Boundary terms in a cluster bound for the Kondo lattice model on the trellis lattice at n = 2/3

Spin-½ electrons move on an infinite two-dimensional lattice with sites A and B in each cell. Each site i also has a localized spin ½, labelled i′. Each cell's bonds, with the far end's cell offset in brackets, are of three types:
  α (legs): A–A(1,0), B–B(1,0), with t = 1
  β (rungs): A–B, with t = 1.5
  γ (between ladders): B–A(0,1), B–A(1,1), with t = 0.5
Each site has five bonds.

  H = −Σ_bonds t T_ij + Σ_sites J_K S_i·S_i′,

with T_ij = Σ_σ (c†_iσ c_jσ + h.c.), n_i = n_i↑ + n_i↓ and S_i the spin at i. Here J_K = 4. There are n = 2/3 electrons per site, or 4/3 per cell, and e is the ground-state energy per site.

Take the clusters I = A00 B00 A10 and II = B00 A01 A11, with sites numbered 1 to 3 in that order. Sites are named by position, so B10 is site B of cell (1,0). Which equalities between the means of equivalent operators raise their lower bound on e most, starting from equal weights?

Bounds are rounded outwards (lower ones down, upper ones up). Gaps and percentages come from the printed numbers.

Averaging a ground state over the lattice's symmetries keeps its energy and gives equivalent terms equal means. All sites are equivalent. So if a cluster operator h has the same total coefficient, for each type of term, as one cell of H − μ Σ n_i, then 2e − (4/3)μ = ⟨h⟩, which is at least the lowest level λ of h over all sectors of particle number and Sᶻ. Each bound has its own best μ, and a cluster's means refer to a mixture of the lowest states of h with the right density. Cluster I has the bonds α 13, β 12. Cluster II has the bonds α 23, γ 12 13. Equal weights on all their symmetric copies give
  h on I = −(4/3) T_13 − 1.5 T_12 + (16/9)(S_1·S_1′ + S_2·S_2′ + S_3·S_3′) − μ[(4/9)(n_1 + n_2 + n_3)],
  h on II = −(2/3) T_23 − 0.5(T_12 + T_13) + (8/9)(S_1·S_1′ + S_2·S_2′ + S_3·S_3′) − μ[(2/9)(n_1 + n_2 + n_3)],
and, adding the two λ, e ≥ −3.6047 at μ ≈ −2.05. The largest sector has 56 states. Some of the means that should agree are (uncertified)
  S_1·S_1′ in I −0.170, S_2·S_2′ in I −0.399, S_3·S_3′ in I −0.402, S_1·S_1′ in II −0.322, S_2·S_2′ in II −0.172;
  T_13 in I 1.028, T_23 in II 1.222;
  n_1 in I 0.695, n_2 in I 0.667, n_3 in I 0.639, n_1 in II 0.715, n_2 in II 0.643.

Upper bounds come from trial states. Uncorrelated sites, filled at random so as to minimize just the on-site terms, have energy −2. A Fermi sea among frozen local spins in a tripled cell (hardly any net spin, densities that differ by up to 0.15 on equivalent sites) gives e ≤ −1.8601. Separate strips holding 3/5 of the bonds, in matrix-product states of bond dimension 120, give e ≤ −2.6673. A gap is the distance from a lower bound to −2.6673, relative to the energy −2 + 2.6673 = 0.6673 gained over the uncorrelated sites.

If operators F and G are equivalent in the lattice, a multiple of F − G may be added to h, and the best one forces ⟨F⟩ = ⟨G⟩. Below, operators are averaged over the permutations generated by (2 3) in II. We write S_ij = ½ c†_i σ c_j + h.c. (σ being the Pauli matrices). For the five types of operator whose means disagree most, among simple ones on up to three orbitals, imposing just the most violated relation gives
  S_1′·S_13 in I − S_3′·S_13 in I, with mean 0.290: e ≥ −3.5879;
  S_1′·S_12 in I − S_2′·S_12 in I, with mean 0.285: e ≥ −3.5871;
  S_1·S_1′ in I − S_3·S_3′ in I, with mean 0.232: e ≥ −3.5835;
  S_2′·S_12 in II − S_1′·S_12 in II, with mean 0.195: e ≥ −3.6018;
  T_23 in II − T_13 in I, with mean 0.194: e ≥ −3.5952.
Each step below makes such trials and keeps the best, reoptimizing all coefficients. An arrow is a translation, and ~ another symmetry.
step | F | G | their sites | ⟨F⟩, ⟨G⟩ before | both after | lower bound | its rise as a share of the starting gap
1 | S_1·S_1′ in I | S_3·S_3′ in I | A00 → A10 | −0.170, −0.402 | −0.246 | −3.5835 | 2.3%
2 | n_1 in I | n_3 in I | A00 → A10 | 0.779, 0.460 | 0.630 | −3.5195 | 6.8%
3 | S_2·S_2′ in II | S_2·S_2′ in I | A01 ~ B00 | −0.172, −0.468 | −0.333 | −3.4943 | 2.7%
4 | n_2 in II | n_1 in II | A01 ~ B00 | 0.776, 0.447 | 0.667 | −3.4814 | 1.4%
5 | n_3 in I | n_2 in I | A10 ~ B00 | 0.733, 0.534 | 0.667 | −3.4662 | 1.6%
6 | n_1 S_1′·S_3′ in I | n_2 S_2′·S_3′ in II | A00 A10 → A01 A11 | 0.060, −0.123 | −0.059 | −3.4620 | 0.4%
7 | n_1 S_1′·S_2′ in I | n_2 S_1′·S_2′ in I | A00 B00 ~ B00 A00 | −0.062, −0.099 | −0.095 | −3.4597 | 0.2%
8 | S_3′·S_13 in I | S_1′·S_13 in I | A10 A00 ~ A00 A10 | −0.130, −0.188 | −0.155 | −3.4577 | 0.2%
9 | n_1 S_1′·S_3′ in I | n_3 S_1′·S_3′ in I | A00 A10 ~ A10 A00 | −0.050, −0.084 | −0.058 | −3.4559 | 0.2%
10 | S_3′·S_23 in I | S_2′·S_23 in I | A10 B00 ~ B00 A10 | 0.032, −0.026 | 0.0005 | −3.4540 | 0.2%
11 | S_2·S_3′ in II | S_1·S_3′ in I | A01 A11 → A00 A10 | 0.027, 0.008 | 0.014 | −3.4524 | 0.2%
12 | S_3·S_3′ in I | S_1·S_1′ in II | A10 ~ B00 | −0.260, −0.301 | −0.270 | −3.4509 | 0.2%

At step 2 the largest mismatch, 0.322 between S_1′·S_12 in I and S_2′·S_12 in I, would have gained 0.0321, against 0.0640 for the one kept. Steps 6, 7, 8, 9, 10 and 11 bring in operators that h did not contain. Rounded to three decimals, the final certificate, at μ = −2.498, adds to h
  1.664(S_1·S_1′ in I − S_3·S_3′ in I) + 1.216(n_1 in I − n_3 in I) + 0.672(S_2·S_2′ in II − S_2·S_2′ in I) + 0.124(n_2 in II − n_1 in II) + 0.434(n_3 in I − n_2 in I) − 0.064(n_1 S_1′·S_3′ in I − n_2 S_2′·S_3′ in II) + 0.305(n_1 S_1′·S_2′ in I − n_2 S_1′·S_2′ in I) + 0.234(S_3′·S_13 in I − S_1′·S_13 in I) + 0.204(n_1 S_1′·S_3′ in I − n_3 S_1′·S_3′ in I) + 0.069(S_3′·S_23 in I − S_2′·S_23 in I) + 0.445(S_2·S_3′ in II − S_1·S_3′ in I) + 0.139(S_3·S_3′ in I − S_1·S_1′ in II).
With 0, 1, 2, … electrons the lowest levels are about 0.00, −1.85, −2.090, −1.99, −1.14, 0.88, 6.63 on I; 0.00, −1.19, −1.481, −1.31, −0.35, 1.23, 3.23 on II. The proved minima give e ≥ [−2.0904 − 1.4811 − 2.498 × 4/3]/2 ≥ −3.4511. A separate certificate, not shown, has less rounded coefficients, and its own minima over all particle numbers give −3.4509.

Optimizing the weights of H's terms imposes 9 relations and gives −3.4622. Whole families (on any orbitals, primed or not), with d_i = n_i↑ n_i↓, P_ij = c†_i↑ c†_i↓ c_j↓ c_j↑ + h.c., X_ij = Σ_σ (c†_iσ c_jσ + h.c.) n_i,−σ and Y_ij = Σ_σ (c†_iσ c_jσ + h.c.)(n_i,−σ − n_j,−σ)², add to that:
family | more relations | lower bound | share of that gap closed
+ n_k S_i·S_j | 15 | −3.4514 | 1.4%
+ S_k·S_ij | 5 | −3.4525 | 1.2%
+ d_k S_i·S_j | 15 | −3.4539 | 1.0%
+ S_i·S_j | 7 | −3.4573 | 0.6%
+ X_ij | 5 | −3.4600 | 0.3%
+ Y_ij | 1 | −3.4617 | 0.1%
+ the families on up to two orbitals together | 25 | −3.4462 | 2.0%
+ the families on up to three orbitals together | 60 | −3.4407 | 2.7%
The single families' largest mismatches at the optimized weights are n_1 S_1′·S_3′ in I 0.016 against n_2 S_2′·S_3′ in II −0.104; S_2′·S_23 in II −0.135 against S_1′·S_13 in I −0.194; d_1 S_1′·S_3′ in I 0.001 against d_2 S_2′·S_3′ in II −0.018; S_1′·S_3′ in I 0.035 against S_2′·S_3′ in II −0.130; X_21 in I 0.294 against X_12 in I 0.274; Y_23 in II 0.573 against Y_13 in I 0.553.
The families d_i, P_ij, n_i n_j, n_i d_j and d_i d_j, with twelve relations in all, gain next to nothing alone and have no row. The last row took 1 s from a warm start, and the twelve chosen relations reach 94% of its gain over their starting point.

The gap 0.7734 of the best bound splits among the terms of H by the difference of their uncertified means:
term | coefficient per site | mean in the bound | in the best trial state | part of the gap
S_i·S_i′ | 4 | −0.2682 | −0.4476 | −0.718
T_ij on α bonds | −1 | 1.0587 | 0.4050 | 0.654
T_ij on β bonds | −0.75 | 1.0641 | 0.6292 | 0.326
T_ij on γ bonds | −0.5 | 1.0221 | 0.0000 | 0.511

Result: −3.4407 ≤ e ≤ −2.6673, a gap of 116%. The lower bound comes from adding the families on up to three orbitals together, by a separate certificate that is not shown.